Certified bond orders and charges of the dication of bicyclo[6.2.0]decapentaene in the Hubbard model

The neutral parent is C₁₀H₈, with the SMILES C1=CC=CC2=C(C=C1)C=C2. Its 10 carbons, numbered in that order, have one π orbital each, and the 11 bonds are 1–2–…–8, 9–10, 1–8, 5–10 and 6–9. The Hamiltonian is H = −t Σ hᵢⱼ + U Σ nᵢ↑nᵢ↓, where hᵢⱼ = Σσ (c†ᵢσ cⱼσ + h.c.) hops along a bond. Here t = 1 and U = 2, so energies are in units of t.

Consider the lowest state of this finite lattice model with eight π electrons and total spin S = Sᶻ = 0, or the equal mixture if there are several. We bound its expectation values of 12 local operators X, such as h₉,₁₀, n₄, n₅↑n₅↓ and S₉·S₁₀. A bond's order is ⟨hᵢⱼ⟩/2.

Bounds are rounded outwards (lower ones down, upper ones up, after a tiny safety margin that can shift even round values). Ratios and percentages come from the printed numbers.

The Hückel levels are ±2.335, ±1.715, ±1.450, ±0.661 and ±0.261, so eight free electrons close a shell below a gap of 0.400. Atom by atom, the frontier orbitals are (0.32, 0.32, −0.11, −0.40, −0.15, −0.15, −0.40, −0.11, 0.45, 0.45) at −0.661 and (0.28, −0.28, −0.35, 0.19, 0.40, −0.40, −0.19, 0.35, −0.32, 0.32) at −0.261. A Lanczos vector of spin 0 over 44,100 determinants shows that the lowest singlet has ⟨H⟩ ≤ −9.6998, against −9.1253 for the best determinant found, a correlation energy of 0.5745. So that singlet's ⟨X⟩ lies between the least and greatest values over all moments that obey its ceiling on ⟨H⟩, make ⟨A†B⟩ a positive semidefinite matrix, and have ⟨A†Z⟩ = 0 for Z = Σnᵢ − 8 and the total Sᶻ and S⁺. They are also invariant under spin rotations and the symmetry (1↔2, 3↔8, 4↔7, 5↔6, 9↔10). A and B run over 1, cᵢσ, nᵢ, nᵢ↑nᵢ↓, cᵢ↑cᵢ↓ and the spins Sᵢ and the families below, together with adjoints, spin-rotated images and i ↔ j.

level | added | moments | ⟨H⟩ ≥ | room under the ceiling | room/correlation energy | seconds for all X
1 | nᵢ↓cᵢ↑ on the 10 atoms | 250 | −10.3011 | 0.6013 | 105% | 3.7
2 | Sᶻᵢcⱼ↑ + S⁻ᵢcⱼ↓ on the 11 bonds | 533 | −9.9668 | 0.2670 | 46% | 13
3 | Sᶻᵢcₖ↑ + S⁻ᵢcₖ↓ on the 12 pairs i, k two bonds apart; c†ᵢσ cⱼσ′ and cᵢσ cⱼσ′ on the 11 bonds; c†ⱼ↓cᵢ↑cᵢ↓ on the 11 bonds | 1912 | −9.8462 | 0.1464 | 25% | 150
4 | stationarity conditions, ⟨[H, A†B]⟩ = 0, true of any eigenstate, for A and B of the form cᵢ↑ or nᵢ↓cᵢ↑ | 1965 | −9.8421 | 0.1423 | 25% | 200

Each end of each interval on ⟨X⟩ has its own verified certificate.

X | free electrons | level 1 | level 2 | level 3 | level 4 | symmetry-averaged trial state
h₁₂ | 1.427 | [0.09, 1.84] | [0.57, 1.71] | [0.780, 1.611] | [0.922, 1.461] | 1.307
h₁₈ | 1.033 | [0.38, 1.70] | [0.63, 1.50] | [0.731, 1.381] | [0.856, 1.274] | 1.025
h₃₄ | 1.366 | [0.45, 1.69] | [0.78, 1.57] | [0.910, 1.492] | [1.018, 1.378] | 1.274
h₅,₁₀ | 0.677 | [0.12, 1.56] | [0.32, 1.29] | [0.404, 1.156] | [0.490, 1.097] | 0.634
h₉,₁₀ | 1.527 | [−0.03, 1.91] | [0.46, 1.78] | [0.688, 1.700] | [0.812, 1.568] | 1.422
h₉,₁₀ − h₅,₁₀ | 0.850 | [−1.40, 1.69] | [−0.71, 1.41] | [−0.393, 1.257] | [−0.253, 1.064] | 0.788
n₄ | 0.930 | [0.43, 1.20] | [0.57, 1.10] | [0.643, 1.038] | [0.750, 0.925] | 0.857
n₅ | 0.678 | [0.41, 1.15] | [0.50, 1.01] | [0.559, 0.934] | [0.654, 0.846] | 0.715
n₄↑n₄↓ | 0.216 | [−0.01, 0.32] | [0.01, 0.25] | [0.036, 0.211] | [0.072, 0.155] | 0.126
n₅↑n₅↓ | 0.115 | [−0.01, 0.27] | [0.013, 0.197] | [0.028, 0.169] | [0.056, 0.130] | 0.087
S₅·S₁₀ | −0.043 | [−0.64, 0.64] | [−0.37, 0.07] | [−0.273, 0.035] | [−0.253, 0.027] | −0.049
S₉·S₁₀ | −0.219 | [−0.71, 0.71] | [−0.58, 0.10] | [−0.509, −0.012] | [−0.441, −0.041] | −0.332

Level 3 proves that atom 5 has a positive π charge. Level 4 proves that atom 4 has a positive π charge. No level proves that bond 9–10 has a higher order than 5–10, that the interaction lowers ⟨n₅↑n₅↓⟩ or that the interaction lowers ⟨S₉·S₁₀⟩, as in the trial state. Subtracting level 4's intervals of h₉,₁₀ and h₅,₁₀ would give [−0.285, 1.078], 1.03 times as wide as bounding the difference itself. Stationarity narrows the intervals by 9% for S₅·S₁₀ up to 56% for n₄.

A worse trial state raises the ceiling. At level 3 the interval for h₅,₁₀ then grows like this:

ceiling raised by | room | interval | width/√room
0 | 0.1464 | [0.404, 1.156] | 2.0
0.1 | 0.2464 | [0.305, 1.269] | 1.9
0.4 | 0.5464 | [0.098, 1.490] | 1.9
2 | 2.1464 | [−0.521, 1.973] | 1.7

From the first row to the third, the width goes as the room to the power 0.47, near the ½ expected if the least energy at fixed ⟨X⟩ is quadratic in ⟨X⟩.